The 1sσ level of FO¹⁶⁺ at R = 0.6 bohr

An electron in ℝ³ has H = −½Δ − 9/r_A − 8/r_B in atomic units, with A and B fixed 0.6 apart. In ξ = (r_A+r_B)/0.6 and η = (r_B−r_A)/0.6, 1sσ has axial angular momentum m = 0, no node in ξ and no node in η. We enclose the 1sσ eigenvalue E.

Bounds are rounded outwards (lower ones down, upper ones up). Gaps and percentages come from the printed numbers, unless stated otherwise.

At R = 0 the level is the 1s state of charge 17, at −289/2. At large R, 1sσ becomes A's n = 1 parabolic state with n₁ = 0, n₂ = 0, at −81/2. The multipole series −81/2 − 8/R estimates −53.83, without proof.

With E = −(50/9)p², 2r_Ar_B(H−E) splits into
X = −∂(ξ²−1)∂ + p²(ξ²−1) − 10.2ξ on ξ > 1 and Y = −∂(1−η²)∂ + p²(1−η²) − 0.6η on |η| < 1.
Let α be X's lowest eigenvalue, and β Y's lowest. Both grow with p, and they cancel at the p of 1sσ. So any p and λ with α ≥ λ ≥ −β prove E ≥ −(50/9)p², and the reverse inequalities prove the reverse.

For a lower bound take p = 3.14 and λ = −4.6, and put ν = 10.2/2p = 255/157 and x = 6.28(ξ−1). Expand in Laguerre functions, f = e^(−x/2) Σ cₖLₖ(x). X is the diagonal 12.56(k+1/2) − ν(ν−1) − 10.2, plus D†D with D = x d/dx + x/2 − 98/157. D†D is a sum of squares that link neighbouring k. Dropping the squares that reach k ≥ 2 can only lower X + 4.6. It leaves a diagonal tail ≥ 24.7 and this form, exact in the proof and rounded here:
−0.3338c₀² + 12.23c₁² + (0.6242c₀ + c₁)².
Gaussian elimination, here and below on the exact form, gives the pivots 0.0558 (c₀), 6.24 (c₁). Each negative one counts an eigenvalue under λ, and with no negative pivot, α ≥ −4.6.

On series Σ (2l+1)uₗPₗ(η) of Legendre polynomials, Y − 4.6 has the form Σ [(2l+1)(l²+l−5.2)uₗ² + 0.6(l+1)(uₗ−uₗ₊₁)² + 9.8596(l+1)(l+2)(uₗ−uₗ₊₂)²/(2l+3)]. Dropping the squares that reach l ≥ 6 leaves a tail ≥ 36.8 and this symmetric 6×6 band matrix:
l | diagonal | to l+1 | to l+2 | pivot
0 | 1.973 | −0.6 | −6.573 | 1.97
1 | 4.032 | −1.2 | −11.83 | 3.85
2 | 30.48 | −1.8 | −16.90 | 5.92
3 | 85.54 | −2.4 | −21.91 | 26.3
4 | 155.5 | −3 | – | 59.0
5 | 297.7 | – | – | 261
With no negative pivot, β ≥ 4.6 and E ≥ −(50/9)(3.14)² ≥ −54.8.

For an upper bound keep every square, but set the coefficients with k ≥ 2 or l ≥ 6 to zero, which can only raise α and β. At p = 3.11, λ = −4.6 and ν = 510/311, X + 4.6 gives
−0.4293c₀² + 12.01c₁² + (0.6399c₀ + c₁)² + (−0.3601c₁)²,
which is about −0.020 at (c₀, c₁) = (1, 0), so α < −4.6. Y − 4.6 gives Σ [(2l+1)(l²+l−5.2)uₗ² + 0.6(l+1)(uₗ−uₗ₊₁)² + 9.6721(l+1)(l+2)(uₗ−uₗ₊₂)²/(2l+3)], which is about −5.2 at (u₀, u₁, u₂, u₃, u₄, u₅) = (31, 14, 8, 2, 1, 0). So β < 4.6 and E < −53.7.

Keeping N Laguerre and L Legendre terms, and tuning p, gives these bounds on E. The spreads are the distances between the two bounds on α, and on β, at the true p.
N | L | α spread | β spread | lower | upper | gap/(−E) | time
0 | 0 | – | – | −161 | none | – | 6 ms
2 | 2 | 0.0003 | 6 | −147 | −47 | 184% | 7 ms
2 | 4 | 0.0003 | 0.9 | −63.3 | −53.8 | 18% | 9 ms
2 | 6 | 0.0003 | 0.01 | −54.293 | −54.216 | 0.14% | 7 ms
2 | 8 | 0.0003 | 3×10⁻⁵ | −54.2219 | −54.2192 | 0.0050% | 7 ms
3 | 8 | 3×10⁻⁶ | 3×10⁻⁵ | −54.21982 | −54.21957 | 0.00046% | 7 ms
3 | 10 | 3×10⁻⁶ | 3×10⁻⁸ | −54.219599 | −54.219578 | 3.9×10⁻⁵% | 6 ms
4 | 10 | 5×10⁻⁸ | 3×10⁻⁸ | −54.21958229 | −54.21958163 | 1.2×10⁻⁶% | 7 ms
The first row, with no squares, solves 2p + 5.1/p − 26.01/p² = 10.8. With long cuts but one whole group of squares omitted, the bound is −147 without p²(1−η²) (171% too low), −56.8 without D†D (4.8% too low) and −56.3 without 0.6(1−η) (3.8% too low). The estimate −53.83 was 0.72% too high.

Uncertified, the eigenfunctions of X and Y for 1sσ have ⟨ξ⟩ = 1.176, ⟨ξ²⟩ = 1.414, ⟨η⟩ = 0.742 and ⟨η²⟩ = 0.669. So ⟨1/r_A⟩ = (10/3)(1.176 + 0.742)/(1.414 − 0.669) = 8.58, ⟨1/r_B⟩ = (10/3)(1.176 − 0.742)/(1.414 − 0.669) = 1.94. Their unrounded values give ⟨−½Δ⟩ = 38.6 and, by the virial theorem, dE/dR = 26.

Changing B's charge at R = 0.6, cuts that reach a gap of 0.01% before rounding give:
Z_B | p | N | L | E
0 | 2.7 | 1 | 7 | [−40.504, −40.499]
2 | 2.8 | 2 | 8 | [−43.847, −43.845]
4 | 2.9 | 2 | 8 | [−47.223, −47.220]
6 | 3.0 | 2 | 8 | [−50.644, −50.640]
8 | 3.1 | 2 | 8 | [−54.222, −54.219]